A band-filling lower bound for the Kondo lattice model on the anisotropic triangular lattice at n = 1

Spin-½ electrons move on an infinite two-dimensional lattice. Each site i also has a localized spin ½, labelled i′. The bond vectors, in the lattice basis, are of two types:
  α (sides): (1,0), (0,1), with t = 1
  β (one diagonal): (1,1), with t = 0.7
Each site has six bonds.

  H = −Σ_bonds t T_ij + Σ_sites J_K S_i·S_i′,

with T_ij = Σ_σ (c†_iσ c_jσ + h.c.), n_i = n_i↑ + n_i↓ and S_i the spin at i. Here J_K = 3. There is n = 1 electron per site, and e is the ground-state energy per site. How well does Pauli's principle for composite fermions bound e?

Bounds are rounded outwards (lower ones down, upper ones up). Gaps and percentages come from the printed numbers.

All sites are equivalent, so a ground state averaged over lattice symmetries and spin rotations has ⟨n_iσ⟩ = 1/2. Let F_i = (S_i′·σ)c_i, with σ the Pauli matrices, and y = S_i·S_i′. Summed over spin, c†F = 2y and F†F = (3/4)n_i − 2y. The mean anticommutators are 1 for c and 3/4 − 2⟨y⟩ for F, with no cross term, and ⟨y⟩ ≥ −3/4 makes the latter at most 9/4. For any μ and λ, H − (μ − 3λ/4)N is a quadratic form in (c, F), and each level ε of the hopping matrix gives it the block [[ε − μ, 0.75 + λ/2], [0.75 + λ/2, λ]]. Since 0 ≤ A†A ≤ {A, A†} for any sum A of these operators, the matching block of occupations lies between 0 and diag(1, 9/4). Its least energy f is the sum of the negative eigenvalues of that diagonal matrix times the form's block. They solve E² − τE + D = 0, with τ the product's trace and D its determinant. With both spins,
  e ≥ μ − 0.75λ + 2 avg f(ε),
where avg is the mean over the levels.

The band is ε = −2 cos k₁ − 2 cos k₂ − 1.4 cos(k₁ + k₂). Let w sum the products of t over the walks of j steps from the origin to each site. By j:
    1: 1 on (−1,0), (0,−1), (0,1), (1,0); 0.7 on (−1,−1), (1,1). Σw² = 4.98.
    2: 4.98 on (0,0); 2 on (−1,−1), (−1,1), (1,−1), (1,1); 1.4 on (−2,−1), (−1,−2), (−1,0), (0,−1), (0,1), (1,0), (1,2), (2,1); 1 on (−2,0), (0,−2), (0,2), (2,0); 0.49 on (−2,−2), (2,2). Σw² = 60.9606.
    3: 11.94 on 4 sites; 9.429 on (−1,−1), (1,1); 8.4 on (0,0); 4.47 on 4 sites; 4.2 on 8 sites; 3 on 4 sites; 2.1 on 4 sites; 1.47 on 4 sites; 1 on 4 sites; 0.343 on (−3,−3), (3,3). Σw² ≈ 1106.2.
    4: 60.9606 on (0,0); 41.64 on (−1,−1), (1,1); 37.716 on 4 sites; 35.76 on (−1,1), (1,−1); 29.316 on 4 sites; 24.82 on 4 sites; 18.7204 on (−2,−2), (2,2); 11.2 on 4 sites; 9.88 on 4 sites; 9.772 on 4 sites; 8.4 on 4 sites; 6 on (−2,2), (2,−2); 5.88 on (−3,−3), (3,3); 4 on 4 sites; 2.94 on 4 sites; 2.8 on 4 sites; 1.372 on 4 sites; 1 on 4 sites; 0.2401 on (−4,−4), (4,4). Σw² ≈ 23873.
The moment M_j = avg ε^j is (−1)^j w at the start, and M_2j = Σw². These and longer walks give M_1 = 0, M_2 = 4.98, M_3 = −8.4, M_4 = 60.9606, M_5 = −209.16, M_6 ≈ 1106.2, M_7 ≈ −4809.9 and M_8 ≈ 23873. Numbers marked ≈ are rounded from exact fractions, which the later steps use.

A site's |t| add up to 5.4, so x = ε/5.4 lies in [−1, 1], and any polynomial p(x) ≤ f there gives a bound. It suffices that p ≤ 0, p ≤ τ and p² − τp + D ≥ 0, which exact root isolation confirms. The mean of x^j is M_j/5.4^j, shown rounded where it is long.
  μ = −0.5, λ = 0.2: τ = ε + 0.95, D = 0.45ε − 1.400625, p = −2.15x² + 2.66x − 0.853, and −0.65 + 2(−0.853 − 2.15 × 83/486) gives e ≥ −3.0904.
  μ = −0.3, λ = 0.3: τ = ε + 0.975, D = 0.675ε − 1.62, p = 0.136x⁴ − 0.75x³ − 2.305x² + 3.091x − 0.891, and −0.525 + 2(−0.891 − 2.305 × 83/486 − 0.75 × (−0.053346) + 0.136 × 0.071693) gives e ≥ −2.9948.
  μ = −0.3, λ = 0.3: τ = ε + 0.975, D = 0.675ε − 1.62, p = −0.88x⁶ − 0.708x⁵ + 0.662x⁴ − 0.442x³ − 2.416x² + 3.064x − 0.883, and −0.525 + 2(−0.883 − 2.416 × 83/486 − 0.442 × (−0.053346) + 0.662 × 0.071693 − 0.708 × (−0.045552) − 0.88 × 0.044614) gives e ≥ −2.9882.
For the last, with each entry rounded from its exact value:
ε | τ | D | roots | f | p
−5.4 | −4.425 | −5.265 | −5.400, 0.975 | −5.400 | −5.431
−4.05 | −3.075 | −4.354 | −4.129, 1.054 | −4.129 | −4.133
−2.7 | −1.725 | −3.443 | −2.909, 1.184 | −2.909 | −2.914
−1.35 | −0.375 | −2.531 | −1.790, 1.415 | −1.790 | −1.790
0 | 0.975 | −1.620 | −0.875, 1.850 | −0.875 | −0.883
1.35 | 2.325 | −0.709 | −0.273, 2.598 | −0.273 | −0.273
2.7 | 3.675 | 0.203 | 0.056, 3.619 | 0 | −0.005
4.05 | 5.025 | 1.114 | 0.232, 4.793 | 0 | −0.246
5.4 | 6.375 | 2.025 | 0.335, 6.040 | 0 | −1.603

Upper bounds come from trial states. Uncorrelated sites, filled at random so as to minimize just the on-site terms, have energy −2.25. A Fermi sea among frozen local spins (hardly any net spin) gives e ≤ −1.9450. Separate strips holding 11/15 of the bonds, in matrix-product states of bond dimension 120, give e ≤ −2.6576. A gap is the distance from a lower bound to −2.6576, relative to the energy −2.25 + 2.6576 = 0.4076 gained over the uncorrelated sites.

Higher degrees use longer walks:
highest degree allowed | μ | λ | lower bound | gap | seconds
2 | −0.5 | 0.2 | −3.0904 | 106% | 0.1
4 | −0.3 | 0.3 | −2.9948 | 83% | 0.1
6 | −0.3 | 0.3 | −2.9882 | 81% | 0.1
8 | −0.28 | 0.28 | −2.9784 | 79% | 0.2
12 | −0.26 | 0.28 | −2.9764 | 78% | 0.2
16 | −0.25 | 0.28 | −2.9761 | 78% | 0.4
24 | −0.25 | 0.28 | −2.9760 | 78% | 1

Bounding the two parts of H separately gives −1.8171 for the free band (at degree 24) and −2.25 for the on-site term, or −4.0671 together, a gap of 346%. The table's last row closes 77% of that. With λ = 0, which leaves out the identity for F†F, degree 24 gives −3.0522 in place of −2.9760.

Anderson's bound instead spreads one cell of H − μN over equivalent terms of an operator h on the sites 00 01 10 11, numbered from 1, and takes its lowest level over all particle numbers. Sites are named by position, so 10 is the site at (1,0). The best weights, at μ = 0.12, round to
  h = −2(T_12 + T_13 + T_24 + T_34)/4 − 0.7 T_14 + 2.9(S_1·S_1′ + S_4·S_4′)/2 + 0.1(S_2·S_2′ + S_3·S_3′)/2 − 0.08(n_1 + n_4)/2 − 0.04(n_2 + n_3)/2.
With 0, 1, 2, … electrons the lowest levels are about 0.00, −2.09, −3.35, −3.404, −3.433, −3.417, −3.15, −1.85, −0.24. The proved minimum gives e ≥ −3.4333 + 0.12 = −3.3133.
Below, n varies, and new upper bounds are from mean-field states.
n | separate parts | degree 24 | cluster | upper bound
1/4 | −1.6352 | −1.3498 | −1.6995 | −1.1087
1/2 | −2.7875 | −2.1727 | −2.8714 | −1.7350
3/4 | −3.5666 | −2.6837 | −3.2897 | −1.9977
1 | −4.0671 | −2.9760 | −3.3133 | −2.6576
The cluster never beats the degree-24 bound here.

Result: −2.9760 ≤ e ≤ −2.6576, a gap of 78%. The lower bound comes from band filling at degree 24, by a separate certificate that is not shown.